Energy bounds for the spin-½ XXZ chain with bonds from the substitution A → AB, B → AAAA

An infinite chain has spins Sₙ of length ½ (ħ = 1). A bond of type A adds SˣₙSˣₙ₊₁ + SʸₙSʸₙ₊₁ + 0.5 SᶻₙSᶻₙ₊₁ to H, and one of type B adds 0.75 (SˣₙSˣₙ₊₁ + SʸₙSʸₙ₊₁) + 0.375 SᶻₙSᶻₙ₊₁. The letters are those of the infinite word that A → AB, B → AAAA generates. Bound the ground-state energy per site, e.

Bounds are rounded outwards (lower ones down, upper ones up). Gaps come from the printed bounds.

The word begins ABAAAAABABABABABAAAAABAA. The letter counts transform by [[1, 4], [1, 0]], with leading eigenvalue (1 + √17)/2, so A and B have frequencies (7 − √17)/4 and (−3 + √17)/4. Counting longer words in the substituted ones gives theirs likewise. Share each term equally among the windows of three spins that hold it. H is the sum of the windows' operators, so e is at least the mean of their lowest levels.

bonds | frequency | operator | lowest level
AA | (5 − √17)/2 | 0.5 (Sˣ₁Sˣ₂ + Sʸ₁Sʸ₂) + 0.25 Sᶻ₁Sᶻ₂ + 0.5 (Sˣ₂Sˣ₃ + Sʸ₂Sʸ₃) + 0.25 Sᶻ₂Sᶻ₃ | −(1 + √33)/16 ≈ −0.4215
AB | (−3 + √17)/4 | 0.5 (Sˣ₁Sˣ₂ + Sʸ₁Sʸ₂) + 0.25 Sᶻ₁Sᶻ₂ + 0.375 (Sˣ₂Sˣ₃ + Sʸ₂Sʸ₃) + 0.1875 Sᶻ₂Sᶻ₃ | −0.3740
BA | (−3 + √17)/4 | 0.375 (Sˣ₁Sˣ₂ + Sʸ₁Sʸ₂) + 0.1875 Sᶻ₁Sᶻ₂ + 0.5 (Sˣ₂Sˣ₃ + Sʸ₂Sʸ₃) + 0.25 Sᶻ₂Sᶻ₃ | −0.3740

So e ≥ −0.3949.

From above, cut the chain into blocks in symmetrized ground states, so that cut bonds average to zero. For example, open blocks have ground energies −0.625 for A, −0.469 for B, −1.356 for AAA, −1.216 for AAB, −1.308 for ABA and −1.082 for BAB. Optimized cuts give e ≤ −0.312 for blocks of up to 2 spins, −0.332 for 4, −0.342 for 6, −0.344 for 8, −0.347 for 10, −0.349 for 12 and −0.350 for 14. With up to six, the main blocks are AAAAA (54% of the spins), ABABA (30%) and ABAAA (8%). After 7 substitutions A and B become blocks of 622 and 984 spins that tile the chain with the frequencies of A and B. On them, matrix-product states of bond dimension 16 have energies of at most −221.09 and −351.30, so the mean energy over the mean length gives e ≤ −0.356.

In the optimized lower bounds below, each window may pass to the next any operator on their common spins, which can beat the shares printed above. A gap is the distance to −0.356, as a fraction of |e| ≈ 0.356.

spins | words | equal shares | gap | optimized | gap | time
3 | 3 | −0.3949 | 11% | −0.3949 | 11% | 0.1 s
4 | 5 | −0.422 | 19% | −0.3944 | 11% | 0.3 s
5 | 7 | −0.382 | 7.3% | −0.371 | 4.2% | 0.6 s
6 | 10 | −0.393 | 10% | −0.371 | 4.2% | 2 s

Hence −0.371 ≤ e ≤ −0.356. The lower bound comes from the optimized windows of five spins in this table, by a separate certificate that is not printed.